Positive operators on two qubits: is AB + BA ≥ 0?

X, Y, Z are Pauli matrices, and a string is a product of them. Show that A and B are nonnegative, and decide whether AB + BA ≥ 0, as it would be for numbers.
  (a) A = 2 + X₂ + X₁X₂; B = 6 + 3X₁X₂ + 3Z₂ − X₁Z₂
  (b) A = 4 + X₂ − 3X₁X₂; B = 5 + X₁X₂ + 2Z₂ − 2X₁Z₂
  (c) A = 4 + 3X₂ − X₁X₂; B = 6 + X₁X₂ − Z₂ + 4X₁Z₂
  (d) A = 4 − 2X₂ + 2X₁X₂; B = 8 + X₁X₂ − 4Z₂ − 3X₁Z₂

Bounds are rounded outwards (lower ones down, upper ones up).

(a) A sum Σ aP of mutually anticommuting strings squares to Σ a², so it is at least −√(Σ a²). Splitting the terms into such groups,
  X₂ + X₁X₂ ≥ −2 (term by term)
and A ≥ 0. Likewise
  3X₁X₂ + 3Z₂ ≥ −√(9 + 9) = −3√2
  −X₁Z₂ ≥ −1
and B ≥ 5 − 3√2 ≥ 0.75. If A and B commuted, that would settle it. But AB − BA = −4iY₂ − 4iX₁Y₂.

Anticommuting pairs drop out of the symmetric product: AB + BA = 30 + 6X₁ + 12X₂ + 24X₁X₂ + 12Z₂ − 4X₁Z₂. The question is whether M = AB + BA = 30 + 2H is nonnegative, where H = 3X₁ + 6X₂ + 12X₁X₂ + 6Z₂ − 2X₁Z₂.

Take the state (unnormalized, with Z = 1 on ↑):
  4|↑↑⟩ − 5|↑↓⟩ + 4|↓↑⟩ − 5|↓↓⟩ on sites 1 and 2, with ⟨X₁⟩ = 1, ⟨X₂⟩ = ⟨X₁X₂⟩ = −40/41, ⟨Z₂⟩ = ⟨X₁Z₂⟩ = −9/41
This gives ⟨H⟩ = 3 + 6·(−40/41) + 12·(−40/41) + 6·(−9/41) − 2·(−9/41) = −633/41 ≤ −15.4390. Then ⟨M⟩ = 30 + 2·(−633/41) = −36/41 ≤ −0.8780, so the inequality is false. M's least eigenvalue (uncertified) is about −0.8782.

(b) Grouping the terms,
  X₂ − 3X₁X₂ ≥ −4 (term by term)
and A ≥ 0. Likewise
  X₁X₂ + 2Z₂ ≥ −√(1 + 4) = −√5
  −2X₁Z₂ ≥ −2
and B ≥ 3 − √5 ≥ 0.76. But AB − BA = −16iY₂ + 16iX₁Y₂.

Now AB + BA = 34 + 2X₁ + 10X₂ − 22X₁X₂ + 16Z₂ − 16X₁Z₂. The question is whether M = AB + BA = 34 + 2H is nonnegative, where H = X₁ + 5X₂ − 11X₁X₂ + 8Z₂ − 8X₁Z₂.

Take the state:
  2|↑↑⟩ − 5|↑↓⟩ − 2|↓↑⟩ + 5|↓↓⟩ on sites 1 and 2, with ⟨X₁⟩ = −1, ⟨X₂⟩ = −20/29, ⟨Z₂⟩ = −21/29, ⟨X₁X₂⟩ = 20/29, ⟨X₁Z₂⟩ = 21/29
This gives ⟨H⟩ = −1 + 5·(−20/29) − 11·(20/29) + 8·(−21/29) − 8·(21/29) = −685/29 ≤ −23.6206. Then ⟨M⟩ = 34 + 2·(−685/29) = −384/29 ≤ −13.2413, so the inequality is false. M's least eigenvalue is about −13.255.

(c) Grouping the terms,
  3X₂ − X₁X₂ ≥ −4 (term by term)
and A ≥ 0. Likewise
  X₁X₂ + 4X₁Z₂ ≥ −√(1 + 16) = −√17
  −Z₂ ≥ −1
and B ≥ 5 − √17 ≥ 0.87. But AB − BA = 14iY₂ − 26iX₁Y₂.

Now AB + BA = 46 + 6X₁ + 36X₂ − 4X₁X₂ − 8Z₂ + 32X₁Z₂. The question is whether M = AB + BA = 46 + 2H is nonnegative, where H = 3X₁ + 18X₂ − 2X₁X₂ − 4Z₂ + 16X₁Z₂.

Take these blocks side by side:
  |↑⟩ − |↓⟩ on site 1, with ⟨X₁⟩ = −1
  5|↑⟩ − 2|↓⟩ on site 2, with ⟨X₂⟩ = −20/29, ⟨Z₂⟩ = 21/29
A term's mean is the product of its parts' means in the blocks. This gives ⟨H⟩ = 3·(−1) + 18·(−20/29) − 2·(−1)·(−20/29) − 4·(21/29) + 16·(−1)·(21/29) = −907/29 ≤ −31.2758. Then ⟨M⟩ = 46 + 2·(−907/29) = −480/29 ≤ −16.5517, so the inequality is false. M's least eigenvalue is about −16.569.

(d) Grouping the terms,
  −2X₂ + 2X₁X₂ ≥ −4 (term by term)
and A ≥ 0. Likewise
  X₁X₂ − 4Z₂ ≥ −√(1 + 16) = −√17
  −3X₁Z₂ ≥ −3
and B ≥ 5 − √17 ≥ 0.87. But AB − BA = −4iY₂ + 4iX₁Y₂.

Now AB + BA = 68 − 4X₁ − 32X₂ + 40X₁X₂ − 32Z₂ − 24X₁Z₂. The question is whether M = AB + BA = 68 + 4H is nonnegative, where H = −X₁ − 8X₂ + 10X₁X₂ − 8Z₂ − 6X₁Z₂.

Take these blocks side by side:
  |↑⟩ − |↓⟩ on site 1, with ⟨X₁⟩ = −1
  7|↑⟩ + 6|↓⟩ on site 2, with ⟨X₂⟩ = 84/85, ⟨Z₂⟩ = 13/85
This gives ⟨H⟩ = 1 − 8·(84/85) + 10·(−1)·(84/85) − 8·(13/85) − 6·(−1)·(13/85) = −1453/85 ≤ −17.0941. Then ⟨M⟩ = 68 + 4·(−1453/85) = −32/85 ≤ −0.3764, so the inequality is false. M's least eigenvalue is about −0.443.